Building the Kantorovich potential of four electrons on 11 sites of a square lattice

A finite lattice model has four electrons, at most one per site. The sites are A (1,0), B (2,0), C (0,1), D (1,1), E (3,1), F (0,2), G (1,2), H (2,2), J (3,2), K (1,3), L (2,3):

    A B
  C D   E
  F G H J
    K L

The Coulomb pair energy 60/r is rounded to w = 60, 42, 30, 27, 21, 20, 19 at squared distances r² = 1, 2, 4, 5, 8, 9, 10. The mean occupations are ρ = A 0.1, B 0.1, C 0.2, D 0.2, E 0.2, F 0.4, G 0.4, H 0.4, J 0.4, K 0.8, L 0.8. A plan is a mixture of configurations (lists of occupied sites) with these means, and V is the least mean repulsion of any plan. No quantum state with these occupations has less.

The pair energies are
   B  C  D  E  F  G  H  J  K  L
A 60 42 60 27 27 30 27 21 20 19
B    27 42 42 21 27 30 27 19 20
C       60 20 60 42 27 19 27 21
D          30 42 60 42 27 30 27
E             19 27 42 60 21 27
F                60 30 20 42 27
G                   60 30 60 42
H                      60 42 60
J                         27 42
K                            60

Given any potential u on the sites, call a configuration's repulsion minus its sum of u its net energy. If c is the lowest of the 330 net energies, averaging gives V ≥ c + Σ u_i ρ_i. Start from the Hartree potential Σ_{j≠i} w_ij ρ_j, rounded: u = A 105, B 101, C 121, D 142, E 115, F 128, G 173, H 170, J 125, K 136, L 135. The lowest is CEGL, with c = 179 − 121 − 115 − 173 − 135 = −365, so V ≥ −365 + 551.4 = 186.4.

If every lowest configuration has at most k electrons in a set S, but ρ(S) > k, raising u on S by δ gains δ(ρ(S) − k), until a fuller configuration ties. Each step scans many sets for an S with a large gain. It lists the configurations that are lowest, then one that ties with them soonest and its present net energy.
1. S = KL has ρ = 1.6 but gets 1 from CEGL. DEKL has 2 there, at 195 − 142 − 115 − 136 − 135 = −333, so δ = 32. Now u = (105, 101, 121, 142, 115, 128, 173, 170, 125, 168, 167), c = −397, V ≥ 205.6.
2. S = BFGHJKL has ρ = 3.3 but gets 2 from CEGL, DEKL. BFHK has 4 there, at 184 − 101 − 128 − 170 − 168 = −383, so δ = 14/2 = 7. Now u = (105, 108, 121, 142, 115, 135, 180, 177, 132, 175, 174), c = −411, V ≥ 214.7.
3. S = FGHJKL has ρ = 3.2 but gets at most 3 from BFHK, CEGL, CGJL, DEKL. FGJL has 4 there, at 221 − 135 − 180 − 132 − 174 = −400, so δ = 11. Now u = (105, 108, 121, 142, 115, 146, 191, 188, 143, 186, 185), c = −444, V ≥ 216.9.
4. S = AE has ρ = 0.3 but gets none from BFHK, CGJL, FGJL, FHKL, GJKL. AGJL has 1 there, at 184 − 105 − 191 − 143 − 185 = −440, so δ = 4. Now u = (109, 108, 121, 142, 119, 146, 191, 188, 143, 186, 185), c = −444, V ≥ 218.1.
5. S = ACDK has ρ = 1.3 but gets at most 1 from AGJL, BFHK, CGJL, EGKL, FGJL, FHKL, GJKL. CHKL has 2 there, at 237 − 121 − 188 − 186 − 185 = −443, so δ = 1. Now u = (110, 108, 122, 143, 119, 146, 191, 188, 143, 187, 185), c = −445, V ≥ 218.4.
6. S = ACDFGK has ρ = 2.1 but gets 2 from AGJL, BFHK, CGJL, CHKL, DJKL, EGKL, FHKL, GJKL. AFHK has 3 there, at 188 − 110 − 146 − 188 − 187 = −443, so δ = 2. Now u = (112, 108, 124, 145, 119, 148, 193, 188, 143, 189, 185), c = −449, V ≥ 218.6.

The lowest configurations can now be mixed into ρ, and such a plan attains the bound:
probability | configuration | repulsion | sum of u
0.2 | CGJL | 42 + 19 + 21 + 30 + 42 + 42 = 196 | 645
0.2 | DJKL | 27 + 30 + 27 + 27 + 42 + 60 = 213 | 662
0.2 | EGKL | 27 + 21 + 27 + 60 + 42 + 60 = 237 | 686
0.2 | FHKL | 30 + 42 + 27 + 42 + 60 + 60 = 261 | 710
0.1 | AFHK | 27 + 27 + 20 + 30 + 42 + 42 = 188 | 637
0.1 | BFHK | 21 + 30 + 19 + 30 + 42 + 42 = 184 | 633
Hence V = 0.2·196 + 0.2·213 + 0.2·237 + 0.2·261 + 0.1·188 + 0.1·184 = 218.6, which is 57.12 below the mean field, Σ_{i<j} w_ij ρ_i ρ_j = 275.72. Relative to that 57.12, the gap was 56% initially, 23% after step 1, 3.0% after step 3 and 0.35% after step 5.

Since c doesn't depend on ρ, the same u is a tangent bound for every other density:
charge moved | tangent bound | exact | an optimal plan
0.1 from F to K | 218.6 + 0.1·41 = 222.7 | 222.7 | 0.2 DJKL + 0.2 EGKL + 0.2 FHKL + 0.1 AGJK + 0.1 BFHK + 0.1 CGJL + 0.1 CHKL
0.2 from F to C | 218.6 − 0.2·24 = 213.8 | 213.8 | 0.2 CGJL + 0.2 CHKL + 0.2 DJKL + 0.2 EGKL + 0.1 AFHK + 0.1 BFHK
0.4 from G to A | 218.6 − 0.4·81 = 186.2 | 190.8 | 0.2 AFHL + 0.2 AJKL + 0.2 CEKL + 0.2 DJKL + 0.1 AFHK + 0.1 BFHK
0.4 from K to J | 218.6 − 0.4·46 = 200.2 | 204.2 | 0.2 CGJL + 0.2 DJKL + 0.2 EFHL + 0.2 FHJK + 0.1 AGJL + 0.1 BGJL